Consistent marginals for the spin-1 Heisenberg J₁–J₂ chain with four-spin exchange

Each site n ∈ ℤ has a spin Sₙ of length 1 (ħ = 1), and

H = Σₙ [Sₙ·Sₙ₊₁ + Sₙ·Sₙ₊₂ + 0.25 (Sₙ·Sₙ₊₂)(Sₙ₊₁·Sₙ₊₃)].

Bound the ground-state energy per site, e, by requiring a cluster's density matrix to look translation invariant.

Gaps and percentages come from the printed, rounded numbers, unless stated otherwise.

On S₁…S₄, sharing each term equally among its copies gives

K = (1/3) (S₁·S₂ + S₂·S₃ + S₃·S₄) + (1/2) (S₁·S₃ + S₂·S₄) + (1/4) (S₁·S₃)(S₂·S₄),

whose translates add up to H. The lowest sectors of K begin at −(21 + √265)/24 ≈ −1.5533 for total spin 0 (3 multiplets), −1.408 for 1 (6) and −1.199 for 2 (6). So e ≥ −1.554 (bounds are verified and rounded outwards). Averaged over translations, the true state has the same reduced density matrix (marginal) on S₁S₂S₃ and S₂S₃S₄, and minimizing ⟨K⟩ under that condition raises the bound to −1.381. To see what matters, each row below requires one more operator to have the same mean on all its copies in the cluster. Each was picked for its gain and simplicity, from up to 13 tried at that step.

operator | copies' means in the previous optimal density matrix | e ≥ | part of the full gain so far
(Sₙ·Sₙ₊₁)² | 2.73, 1.10, 2.73 | −1.391 | 94%
Sₙ·Sₙ₊₁ | −1.01, 0.10, −1.01 | −1.382 | 99%

The multipliers of these conditions add terms that cancel between translates. Rounded, they give the certificate

K′ = 0.32 S₁·S₂ + 0.36 S₂·S₃ + 0.32 S₃·S₄ + 0.5 S₁·S₃ + 0.5 S₂·S₄ + 0.25 (S₁·S₃)(S₂·S₄) + 0.06 (S₁·S₂)² − 0.12 (S₂·S₃)² + 0.06 (S₃·S₄)².

The lowest sectors of K′ begin at −1.360 for total spin 0, −1.391 for 1 and −1.373 for 2. So e ≥ −1.391. The last row's −1.382 uses the multipliers before rounding, and the full −1.381 uses all the conditions, in separate certificates.

On S₁…S₅, equal shares give −1.454, and equal marginals on S₁…S₄ and S₂…S₅ give −1.290.

operator | copies' means in the previous optimal density matrix | e ≥ | part of the full gain so far | lost if only this row is dropped (from unrounded values)
Sₙ·Sₙ₊₁ | −1.39, −0.02, −0.02, −1.39 | −1.314 | 85% | 2%
(Sₙ·Sₙ₊₂)² | 1.67, 1.35, 1.67 | −1.304 | 91% | 0.5%
Sₙ·Sₙ₊₂ | −0.84, −0.59, −0.84 | −1.301 | 93% | 3%
{Sₙ·Sₙ₊₁, Sₙ₊₁·Sₙ₊₃} (anticommutator) | 0.81, 0.58 | −1.299 | 95% | 0.6%
{Sₙ₊₁·Sₙ, Sₙ·Sₙ₊₂} (anticommutator) | 0.56, 0.65, 0.52 | −1.297 | 96% | 2%
{Sₙ·Sₙ₊₂, Sₙ₊₂·Sₙ₊₁} (anticommutator) | 0.58, 0.62, 0.52 | −1.295 | 97% | 1%

Rounded, the multipliers of these conditions give

K″ = 0.16 S₁·S₂ + 0.34 S₂·S₃ + 0.34 S₃·S₄ + 0.16 S₄·S₅ + 0.23 S₁·S₃ + 0.6 S₂·S₄ + 0.17 S₃·S₅ + 0.125 (S₁·S₃)(S₂·S₄) + 0.125 (S₂·S₄)(S₃·S₅) − 0.04 (S₁·S₃)² + 0.12 (S₂·S₄)² − 0.08 (S₃·S₅)² + 0.01 {S₁·S₂, S₂·S₄} − 0.01 {S₂·S₃, S₃·S₅} − 0.03 {S₂·S₁, S₁·S₃} + 0.07 {S₃·S₂, S₂·S₄} − 0.04 {S₄·S₃, S₃·S₅} − 0.03 {S₁·S₃, S₃·S₂} + 0.06 {S₂·S₄, S₄·S₃} − 0.03 {S₃·S₅, S₅·S₄}.

The lowest sectors of K″ begin at −1.3035 for total spin 0, −1.295 for 1 and −1.287 for 2. So e ≥ −1.304. The last row's −1.295 uses the multipliers before rounding, and the full −1.290 uses all the conditions, in separate certificates.

Matrix-product states of bond dimension χ give e ≤ −1.106 (χ = 2), −1.152 (χ = 4), −1.182 (χ = 8), −1.194 (χ = 16) and −1.201 (χ = 32). The best product state found has −0.965, so the correlation energy is about 0.236. The table's three lower bounds impose no condition, equal means for the terms of H, and equal marginals. The gap from the third to −1.201 is given relative to the correlation energy.

cluster | states | no condition | terms of H | marginals | gap | time
S₁…S₄ | 81 | −1.554 | −1.425 | −1.381 | 76% | 0.1 s
S₁…S₅ | 243 | −1.454 | −1.305 | −1.290 | 38% | 0.2 s
S₁…S₆ | 729 | −1.397 | −1.295 | −1.290 | 38% | 0.3 s
S₁…S₇ | 2187 | −1.369 | −1.266 | −1.242 | 17% | 4 s

Hence −1.242 ≤ e ≤ −1.201. The lower bound comes from the marginals on S₁…S₇, by a separate certificate that is not printed. On S₁…S₇, operators outside H close 37% of the gap left at −1.266.

uncertified mean | optimum on 4 spins | on 7 | trial state
Sₙ·Sₙ₊₁ | −0.708 | −0.671 | −0.672
Sₙ·Sₙ₊₂ | −0.833 | −0.766 | −0.708
(Sₙ·Sₙ₊₂)(Sₙ₊₁·Sₙ₊₃) | 0.642 | 0.783 | 0.715
(Sₙ·Sₙ₊₁)² | 1.394 | 1.313 | 1.283

The optimum has entropy 2.53 bits on S₁…S₄ but 3.09 on S₁S₂S₃, a drop that no translation-invariant state can have. On S₁…S₇ the drop is 0.51 bits.

With coefficient g on O = (Sₙ·Sₙ₊₂)(Sₙ₊₁·Sₙ₊₃), equal marginals within S₁…S₆ and freshly optimized trial states with χ ≤ 16 give:

g | e ≥ | e ≤ | product state | gap | ⟨O⟩ at the optimum | in the trial state
0.125 | −1.411 | −1.319 | −1.036 | 33% | 1.641 | 1.234
0.25 | −1.290 | −1.194 | −0.965 | 42% | 0.582 | 0.656
0.375 | −1.243 | −1.140 | −0.912 | 45% | 0.165 | 0.216
0.5 | −1.243 | −1.136 | −0.875 | 41% | −0.130 | −0.111
0.75 | −1.466 | −1.338 | −0.917 | 30% | −1.360 | −1.242